Moment bounds for ions of spin 1/2 and 1 joined by a ligand at 105°

The cluster has five orbitals and seven electrons, with model parameters in eV:
- ion A: orbital d₁ at ε = −1; U = 6
- ligand L: orbitals x and y at ε = −6; U = 3, J = 0.6
- ion B: orbitals d₁ and d₂ at ε = −5; U = 6, J = 1
Each atom has Σ εᵢnᵢ + U Σ nᵢ↑nᵢ↓, plus Kanamori's (U − 5J/2)nᵢnⱼ − 2J Sᵢ·Sⱼ + J(c†ᵢ↑c†ᵢ↓cⱼ↓cⱼ↑ + h.c.) for each pair of its orbitals. The hopping −t Σσ (c†ᵢσ cⱼσ + h.c.) has t = 0.79 for A(d₁)–L(x); t = −0.79 for B(d₁)–L(x); t = 0.61 for A(d₁)–L(y) and B(d₁)–L(y).

E(S) is this finite model's lowest energy with total spin S, measured from −20 eV, the rounded minimum without hopping. Do high-degree operators on single atoms or bilinears between atoms give the better lower bound?

Bounds are rounded outwards (lower ones down, upper ones up). Gaps and percentages come from the printed numbers, and those marked ≤ are rounded up.

Writing n(s) for n electrons with spin s, the interacting atoms have these lowest energies at and near their fillings:
- A: 0(0) at 0; 1(1/2) at −1; 2(0) at 4
- L: 2(0) at −9.6; 2(1) at −10.8; 3(1/2) at −12; 4(0) at −12
- B: 1(1/2) at −5; 2(0) at −5; 2(1) at −7; 3(1/2) at −2

Without hopping, a lowest state has 1(1/2) on A, 4(0) on L and 2(1) on B, at −1 − 12 − 7. With it, numerical eigenvectors give E(1/2) ≤ −0.38291 and E(3/2) ≤ −0.38166. For certified lower bounds we minimize ⟨H⟩ over symmetric moments that make ⟨X†Y⟩ positive semidefinite for X and Y in one list for the whole cluster, in a state annihilated by Σnᵢ − 7, by the total Sᶻ − S and S⁺, and by operators that lead to an impossible sector. The list always has 1, c, c† and the bilinears within each atom.

One route adds the bilinears between atoms, which gives the D, Q and G conditions. The other makes each interacting atom's density matrix positive, and adds the spin-½ parts of its cubic operators c†cc and quintic ones c†c†ccc, with adjoints, in which just one orbital, a hopping one, appears an odd number of times. For example, with L's orbitals numbered in order, the commutator of c₁↑ with that atom's energy is −6c₁↑ + 3n₁↓c₁↑ + 1.2n₂↑c₁↑ + 1.8n₂↓c₁↑ − 0.6S⁻₂c₁↓ + 0.6c†₁↓c₂↓c₂↑. Spin dressing adds Sᶻc↑ + S⁻c↓, with an ion's spin and another atom's hopping electron.

constraints | moments for each S | seconds | E(1/2) ≥ | E(3/2) ≥ | gap/|E(1/2)|
atomic density matrices | 127, 127 | 0.4 | −0.4696 | −0.3830 | 23%
those + cubic | 277, 277 | 1.2 | −0.3928 | −0.38169 | 2.6%
those + cubic + quintic | 549, 549 | 4.1 | −0.3924 | −0.38167 | 2.5%
DQG | 273, 273 | 0.8 | −0.38292 | −0.38167 | ≤0.01%
DQG + atomic density matrices | 285, 285 | 1.7 | −0.38292 | −0.38167 | ≤0.01%
both routes | 645, 645 | 6.8 | −0.38292 | −0.38167 | ≤0.01%
both + spin dressing | 847, 847 | 13 | −0.38292 | −0.38167 | ≤0.01%

For the doublet, which hopping takes down to −0.383 eV, DQG ends within 0.01 meV, while the atomic route leaves 9.49 meV. The trial states put the quartet 1.25 meV above the doublet, and the table proves at least 1.24 meV. These are some uncertified optimal moments for S = 1/2, each rounded on its own, where a hop is Σσ (c†c + h.c.).

mean of | first row | with cubic | DQG | last row | trial state, symmetrized
electrons in A(d₁) | 1.000 | 1.013 | 1.035 | 1.035 | 1.035
electrons in L(x) | 1.915 | 1.951 | 1.955 | 1.955 | 1.955
electrons in L(y) | 1.991 | 1.972 | 1.975 | 1.975 | 1.975
electrons in B(d₁) | 1.000 | 1.022 | 1.035 | 1.035 | 1.035
electrons in B(d₂) | 1.093 | 1.042 | 1.000 | 1.000 | 1.000
spin squared on A | 0.750 | 0.740 | 0.724 | 0.724 | 0.724
spin squared on B | 1.882 | 1.920 | 1.956 | 1.956 | 1.956
hop A(d₁)–L(x) | 0.539 | 0.317 | 0.299 | 0.299 | 0.299
hop A(d₁)–L(y) | 0.071 | 0.233 | 0.218 | 0.218 | 0.218
hop L(x)–B(d₁) | −0.538 | −0.310 | −0.299 | −0.299 | −0.299
hop L(y)–B(d₁) | 0.070 | 0.228 | 0.218 | 0.218 | 0.218
spin product of A and B | −0.917 | −0.938 | −0.947 | −0.947 | −0.947

Scaling every hopping changes the comparison as follows, leaving out S = 3/2 (within 1 meV throughout).

S | factor | E(S) ≤ | with cubic | gap | DQG | gap
1/2 | 0.25 | −0.024838 | −0.024878 | 0.16% | −0.024840 | ≤0.01%
1/2 | 0.5 | −0.098577 | −0.09920 | 0.63% | −0.098578 | ≤0.01%
1/2 | 2 | −1.39410 | −1.511 | 8.4% | −1.39412 | ≤0.01%
1/2 | 4 | −4.69248 | −5.220 | 11% | −4.69295 | ≤0.02%